Intermediate Hamiltonians for a Woods–Saxon well

In the continuum in three dimensions, H = −21∇² + V(r), in MeV and fm, with V(r) = −50/(1 + e^((r − 4)/0.8)). Bound the lowest level E with ℓ = 2 and with ℓ = 3, by splitting off a solvable Coulomb Hamiltonian H₀ and projecting the rest on N functions. Errors, in brackets, are relative to the binding energy.

Bounds are rounded outwards (lower ones down, upper ones up), and the Sturmians' κ and Z in the safe direction. Errors come from the printed numbers.

Write H = H₀ + W with W > 0. By Cauchy–Schwarz, W ≥ Σ|i⟩(B⁻¹)ᵢⱼ⟨j| for any N functions, where Bᵢⱼ = ⟨i|1/W|j⟩. Bazley takes H₀'s lowest eigenstates, so the levels are bounded below by those of an N×N matrix, but capped at the first level of H₀ that is left out. Ritz's upper bound uses ⟨i|W|j⟩ in place of B⁻¹. Integrals and eigenvalues are enclosed in interval arithmetic, and errors are measured from the middle of a validated node count's interval. The tables give that matrix's lowest eigenvalue, the cap, and the resulting bounds.

For ℓ = 2, −11.7343 < E < −11.7342. The base potential −124/r leaves W = 124/r − 50/(1 + e^(1.25r − 5)). H₀'s levels begin −3844/189, −961/84 and −3844/525, and its first two reduced radial functions are r³e^(−62r/63) and (1 − 31r/126)r³e^(−31r/42). In the first, ⟨1/W⟩ ≈ 0.1882626, whose inverse 5.31173 replaces ⟨W⟩ ≈ 10.2193. For N = 2, with normalized functions, B ≈ [[0.1882626, 0.03899095], [0.03899095, 0.08397991]] and B⁻¹ ≈ [[5.87684, −2.72855], [−2.72855, 13.1744]].
N | matrix's lowest | cap | lower | Ritz
1 | −15.03 | −961/84 | −15.1 (29%) | −10.1 (14%)
2 | −14.91 | −3844/525 | −15.0 (28%) | −10.1 (14%)
3 | −14.88 | −961/189 | −14.9 (27%) | −10.1 (14%)
4 | −14.87 | −3844/1029 | −14.9 (27%) | −10.1 (14%)
6 | −14.86 | −3844/1701 | −14.9 (27%) | −10.1 (14%)

The deeper base −230/r, tuned for N = 6, has the levels −13225/189, −13225/336 and −529/21. In its lowest state, ⟨1/W⟩ ≈ 0.01411696, whose inverse 70.8368 replaces ⟨W⟩ ≈ 94.6370. For N = 2, with normalized functions, B ≈ [[0.014116956, −0.0055751207], [−0.0055751207, 0.025951150]] and B⁻¹ ≈ [[77.40390, 16.62879], [16.62879, 42.10632]].
N | matrix's lowest | cap | lower | Ritz
1 | 0.86 | −13225/336 | −39.4 (236%) | 24.7 (310%)
2 | −11.7046 | −529/21 | −25.2 (115%) | −11.46 (2.3%)
3 | −11.7716 | −13225/756 | −17.5 (49%) | −11.63 (0.89%)
4 | −11.7797 | −12.8523 | −12.9 (9.9%) | −11.673 (0.52%)
6 | −11.7798 | −7.77484 | −11.780 (0.39%) | −11.686 (0.41%)
The cap sets the lower bound on E at N = 1, 2, 3 and 4.

Bound Coulomb states are not complete, but the Sturmians Sₙ, which are r³ e^(−κr) times Laguerre polynomials orthonormal in the weight 1/r, are. With a base −Z/r, they make H₀ + 21κ² diagonal, with entries 42κ(n + 3) − Z for n = 0, 1, …. Projecting W on Sₙ/r then proves E ≥ −21κ² if that diagonal plus B⁻¹ is positive, and no omitted entry is negative. Any Z ≥ 118 keeps W positive, and Z is taken about as large as the omitted entries allow. The Ritz column uses its own κ, at which −21κ² is its result. For N = 1, κ = 0.804 and Z = 134 give the entries −32.696 and 1.072, and B⁻¹ ≈ 32.7706 lifts the first to 0.075. For N = 2, κ = 0.77 and Z = 161 give the entries −63.98, −31.64 and 0.7. Then B ≈ [[0.015042304, 0.0035136771], [0.0035136771, 0.010211652]], and the sum [[8.30933, −24.8737], [−24.8737, 74.8460]] has determinant 3.2.
N | κ | Z | lower | Sturmian Ritz | time
1 | 0.804 | 134 | −13.6 (16%) | none found | 70 ms
2 | 0.77 | 161 | −12.46 (6.2%) | −10.6 (9.7%) | 0.3 s
3 | 0.7551 | 190 | −11.98 (2.1%) | −10.6 (9.7%) | 0.4 s
4 | 0.7504 | 220 | −11.826 (0.78%) | −11.09 (5.5%) | 0.6 s
6 | 0.74839 | 282 | −11.762 (0.24%) | −11.646 (0.75%) | 1.1 s
From below, six Sturmians beat the best result with six bound states.

For ℓ = 3, −0.5323 < E < −0.5322. With the base −124/r, H₀'s levels begin −961/84, −3844/525 and −961/189, and its first two reduced radial functions are r⁴e^(−31r/42) and (1 − 31r/210)r⁴e^(−62r/105). In the first, ⟨1/W⟩ ≈ 0.1041466, whose inverse 9.60185 replaces ⟨W⟩ ≈ 12.9572. For N = 2, with normalized functions, B ≈ [[0.104147, 0.0231658], [0.0231658, 0.113541]] and B⁻¹ ≈ [[10.0583, −2.05220], [−2.05220, 9.22610]].
N | matrix's lowest | cap | lower | Ritz
1 | −1.839 | −3844/525 | −7.33 (1280%) | 1.52 (386%)
2 | −2.368 | −961/189 | −5.09 (856%) | 1.15 (316%)
3 | −2.490 | −3844/1029 | −3.74 (603%) | 0.73 (237%)
4 | −2.520 | −961/336 | −2.87 (439%) | 0.61 (215%)
6 | −2.522 | −961/525 | −2.53 (375%) | 0.285 (154%)
The cap sets the lower bound on E at N = 1, 2, 3 and 4.

The deeper base −130/r, tuned for N = 6, has the levels −4225/336, −169/21 and −4225/756. In its lowest state, ⟨1/W⟩ ≈ 0.0878984, whose inverse 11.3768 replaces ⟨W⟩ ≈ 13.7761. For N = 2, with normalized functions, B ≈ [[0.0878984, 0.0144460], [0.0144460, 0.0977804]] and B⁻¹ ≈ [[11.6599, −1.72262], [−1.72262, 10.4815]].
N | matrix's lowest | cap | lower | Ritz
1 | −1.1976 | −169/21 | −8.05 (1410%) | 1.21 (327%)
2 | −1.642 | −4225/756 | −5.59 (950%) | 0.82 (254%)
3 | −1.763 | −4225/1029 | −4.11 (672%) | 0.48 (190%)
4 | −1.799 | −4225/1344 | −3.15 (492%) | 0.355 (167%)
6 | −1.816 | −169/84 | −2.02 (280%) | 0.225 (142%)
The cap sets the lower bound on E at N = 1, 2, 3, 4 and 6.

With Sturmians, the entries are 42κ(n + 4) − Z. For N = 1, κ = 0.591 and Z = 124 give the entries −24.712 and 0.11, and B⁻¹ ≈ 51.4725 lifts the first to 27. For N = 2, κ = 0.493 and Z = 124 give the entries −41.176, −20.47 and 0.236. Then B ≈ [[0.01361480, 0.008287661], [0.008287661, 0.02108567]], and the sum [[55.3737, −37.9486], [−37.9486, 41.8712]] has determinant 880.
N | κ | Z | lower | Sturmian Ritz | time
1 | 0.591 | 124 | −7.34 (1280%) | none found | 80 ms
2 | 0.493 | 124 | −5.11 (860%) | none found | 0.2 s
3 | 0.422 | 124 | −3.74 (603%) | none found | 0.4 s
4 | 0.374 | 125 | −2.94 (452%) | none found | 0.5 s
6 | 0.318 | 131 | −2.13 (300%) | none found | 0.8 s
From below, these Sturmians don't beat the best result with six bound states.